Lowest level of a polyomino of 13 squares with free, hard and attractive walls

· A B · ·
· C D E F
· G H I J
K L M · ·

In the union of these 13 unit squares, a particle has the energy ∫|∇ψ|² + ∮αψ², so that ∂ψ/∂n + αψ = 0 on the boundary. Here α = −1.5 along the top of AB and the bottom of IJ; α = ∞ (hard, ψ = 0) along the left of ACG, the right of M and the top of EF; and α = 0 (free, or Neumann) on every other wall. Bound the lowest eigenvalue λ, in the continuum, and decide its sign. How does λ respond to a change of one wall?

Bounds are rounded outwards (lower ones down, upper ones up). Gaps come from the printed numbers.

Along a straight run of squares, the energy per unit probability is at least the lowest level of an interval with the same length and end coefficients.

direction | runs | length | α at the ends | level ≥
along x | AB | 2 | 0, ∞ | 0.616
along x | CDEF, GHIJ | 4 | 0, ∞ | 0.154
along x | KLM | 3 | 0, ∞ | 0.274
along y | ACGL, BDHM | 4 | −1.5, 0 | −2.251
along y | EI, FJ | 2 | −1.5, ∞ | −2.228
along y | K | 1 | 0, 0 | 0

No square's two runs are cheaper than C's, so slicing gives λ ≥ −2.097.

From above, try a piecewise bilinear ψ with these corner values:

 ·  0  0  1  ·  ·
 ·  0  0  0  0  0
 ·  0  0  1  2  3
 0  0  0  0 10 14
 0  0  0  0  ·  ·

Summed over A to M, ∫|∇ψ|² = (0 + 4 + 0 + 4 + 16 + 40 + 0 + 4 + 336 + 588 + 0 + 0 + 0)/6 = 496/3 and ∫ψ² = (0 + 4 + 0 + 4 + 28 + 76 + 0 + 4 + 528 + 2184 + 0 + 0 + 0)/36 = 707/9. The integral of ψ² is 179 where α = −1.5. So λ ≤ −1857/1414 ≤ −1.313.

Hersch's method gives each shared edge its own number p, and adds p∫ψ² over that edge to the energy on one side and −p∫ψ² on the other, which changes nothing in total. Each square then separates into intervals with these Robin coefficients at their ends (α at walls), and λ is at least the lowest square's level. The table gives each interval's two coefficients and its ground state, with rounded constants and coordinates measured within the square, and adds up the exact levels, each rounded down.

square | x ends: ground state | y ends: ground state | level ≥
A | (∞, −0.78): sin(0.795x) | (0.55, −1.5): cosh(1.56y + 0.37) | 0.631 − 2.448 = −1.817
B | (0.78, 0): cos(0.783(1−x)) | (0.56, −1.5): cosh(1.56y + 0.37) | 0.613 − 2.445 = −1.832
C | (∞, −1.41): sinh(1.16x) | (0.25, −0.55): cosh(0.696y + 0.38) | −1.336 − 0.485 = −1.821
D | (1.41, −0.22): sin(0.789x + 0.51) | (−1.3, −0.56): cosh(1.56(1−y) − 0.37) | 0.622 − 2.449 = −1.827
E | (0.22, −0.5): cosh(0.655x + 0.35) | (−1.42, ∞): sinh(1.17(1−y)) | −0.429 − 1.371 = −1.800
F | (0.5, 0): cos(0.653(1−x)) | (−1.65, ∞): sinh(1.49(1−y)) | 0.426 − 2.223 = −1.797
G | (∞, −1.4): sinh(1.14x) | (−0.25, −0.25): cosh(0.722y − 0.36) | −1.301 − 0.522 = −1.823
H | (1.4, −2.12): cosh(2.13x + 0.79) | (2.51, 1.3): sin(1.65y + 0.58) | −4.548 + 2.736 = −1.812
I | (2.12, −0.46): sin(0.660x + 0.30) | (−1.5, 1.42): cosh(1.50(1−y) + 1.8) | 0.436 − 2.263 = −1.827
J | (0.46, 0): cos(0.630(1−x)) | (−1.5, 1.65): sinh(1.49(1−y) + 1.5) | 0.397 − 2.228 = −1.831
K | (0, −1.18): cosh(1.35x) | (0, 0): 1 | −1.823
L | (1.18, −1.42): cosh(1.44x + 1.2) | (0, 0.25): cos(0.480y) | −2.062 + 0.230 = −1.832
M | (1.42, ∞): sin(2.15(1−x)) | (0, −2.51): cosh(2.54y) | 4.638 − 6.459 = −1.821

Hence λ ≥ −1.832, set by B and L. Subdividing tightens this. Each row below uses the optimal p on its grid for the lower bound, and Rayleigh–Ritz with piecewise biquadratic functions for the upper one. The best trial state's kinetic energy is 2.75. Graded parts grow as 1:3:5:… from both ends.

parts per side | numbers p | functions | lower | upper | gap/kinetic energy | time
1 | 17 | 56 | −1.828 | −1.679 | 5.4% | 6 ms
2 equal | 86 | 218 | −1.801 | −1.711 | 3.3% | 20 ms
4 graded | 380 | 854 | −1.771 | −1.730 | 1.5% | 30 ms
8 graded | 1592 | 3374 | −1.756 | −1.738 | 0.65% | 0.1 s
16 graded | 6512 | 13406 | −1.7485 | −1.7411 | 0.27% | 0.7 s

The attraction pulls λ below zero, which the bilinear trial state is the first to prove.

With a single wall changed, the same two methods give these enclosures of λ, for seven of the ten walls.

wall | α | lower | upper
top of AB | −1.5 → 0 | −1.750 | −1.739
bottom of IJ | −1.5 → 0 | −1.524 | −1.512
right of M | ∞ → 0 | −1.799 | −1.797
top of EF | ∞ → 0 | −1.804 | −1.793
left of ACG | ∞ → 0 | −2.196 | −2.189
bottom of KLM | 0 → ∞ | −1.751 | −1.740
top of K | 0 → ∞ | −1.751 | −1.740